Is there a gap in a qubit chain with the moves 0010 ↔ 0100 and 1001 ↔ 1010?

Each site of an infinite chain has the states |0⟩, |1⟩, and H = Σhᵢ, where hᵢ acts on 4 consecutive sites as P₁ + P₂ + P₃, with orthogonal projectors on
P₁: |0010⟩ − 2|0100⟩
P₂: 3|1001⟩ − 2|1010⟩
P₃: |1110⟩
Bound Δ, the infimum of the positive spectrum over all finite defects and domain walls between zero-energy states.

All bounds are rounded outwards (lower ones down, upper ones up).

The moves conserve the count N(1). Up to period 3, the repeating patterns on which no term acts are 0, 1 and 011.

Upper bounds. H maps a finite defect in such patterns only to other shapes and positions of it, and any positive level among these is at least Δ. A search of hundreds of defects for low levels gave these examples:
- …000 1100111 000… and …000 1101011 000… form a closed class, which stays in place. On it 13H = [[22,−6], [−6,4]]. Here the lowest level is (13 − 3√13)/13 ≤ 0.1680.
- …000 110010 111…, …000 110100 111…, …000 1101010 111… and …000 1100110 111… form a closed class, which stays in place. On it 65H = [[58,−56,0,0], [−56,117,−30,0], [0,−30,40,−30], [0,0,−30,45]]. Here the lowest level is at most 0.04450, a root of 10985x⁴ − 43940x³ + 48165x² − 15002x + 576.
- …000 11000010 111… belongs to a closed class of 33 shapes, which stays in place. Here the lowest level is at most 0.02757.
- …000 100001010 111… reaches more than 1000 shapes. Keeping 3, 10, 40, 200, 1000 of them, always adding the narrowest neighbour (widths up to 9, 9, 9, 11, 13), and minimizing ⟨H²⟩/⟨H⟩, which ignores zero modes, gives Δ ≤ 1.50, 0.181, 0.0227, 0.0131, 0.0126.

On 5 sites, h₁+h₂ splits the strings on which it acts into connected classes:
00010 00100 01000: [[1,−2,0], [−2,5,−2], [0,−2,4]]/5, eigenvalues 0, 3/5, 7/5
00101 01001 01010: [[13,−26,0], [−26,97,−30], [0,−30,20]]/65, characteristic polynomial x(65x² − 130x + 29), eigenvalues 0, (65 − 6√65)/65, (65 + 6√65)/65
01110 (and 3 more with this spectrum): 1
10010 10100: [[58,−56], [−56,72]]/65, characteristic polynomial 65x² − 130x + 16, eigenvalues (65 − 7√65)/65, (65 + 7√65)/65
10011 10101 (and 1 more with this spectrum): [[9,−6], [−6,4]]/13, eigenvalues 0, 1

On 7 sites, h₁+h₂+h₃+h₄ has these lowest classes:
the 10 strings connected to 0000101: eigenvalues 0.0118, 0.210, 0.436, 0.513, …
the 9 strings connected to 0001011: eigenvalues 0.00904, 0.0381, 0.234, 0.373, …
1000010 1000100 1001000 1010000: [[13,−26,0,0], [−26,65,−26,0], [0,−26,110,−56], [0,0,−56,72]]/65, characteristic polynomial 1625x⁴ − 6500x³ + 7105x² − 2050x + 16, eigenvalues 0.00803, 0.443, 1.16, 2.39
1000101 1001001 1001010 1001100 1010001 1010010 1010100: [[13,−26,0,0,0,0,0], [−26,155,−30,0,−56,0,0], [0,−30,78,0,0,−56,0], [0,0,0,45,0,0,−30], [0,−56,0,0,72,0,0], [0,0,−56,0,0,130,−56], [0,0,0,−30,0,−56,92]]/65, eigenvalues 0.0659, 0.221, 0.582, 0.797, …
1001011 1001101 1010011 1010101 (and 1 more with this spectrum): [[58,0,−56,0], [0,45,0,−30], [−56,0,117,−30], [0,−30,−30,40]]/65, characteristic polynomial 10985x⁴ − 43940x³ + 48165x² − 15002x + 576, eigenvalues 0.0445, 0.446, 1.10, 2.41
1100010 1100100 1101000: [[13,−26,0], [−26,110,−56], [0,−56,72]]/65, characteristic polynomial 325x³ − 975x² + 498x − 16, eigenvalues 0.0344, 0.606, 2.36

Lower bounds. Let εₘ be the least nonzero level of m consecutive terms with open ends. Terms more than 3 apart commute, so their products are ≥ 0, and ‖h‖ ≤ 1. Squaring the block and adding its translates, as Knabe did, then gives Δ ≥ (mεₘ − 3²)/(m − 3), which no length below makes positive. A semidefinite program also looks for a γ for which H² − γH splits into positive m-term pieces and positive distant products, so Δ ≥ γ.
m | largest matrix | εₘ ≥ | in the class of | unknowns in the program | γ | seconds
4 | 10 | 0.00802 | 1000010 | 65 | fails (≈ −0.52) | 0.08
5 | 19 | 0.00193 | 10000010 | 223 | fails (≈ −0.073) | 0.1
6 | 34 | 0.000478 | 100000010 | 716 | fails (≈ −0.0019) | 0.5
7 | 62 | 0.000119 | 1000000010 | 2339 | none | 5
8 | 117 | 0.00002 | 10000000010 | 7694 | none | 101
9 | 207 | 0.000007 | 100000000010 | – | not run | 0.6

So Δ ≤ 0.0126, and none of these lower bounds is positive.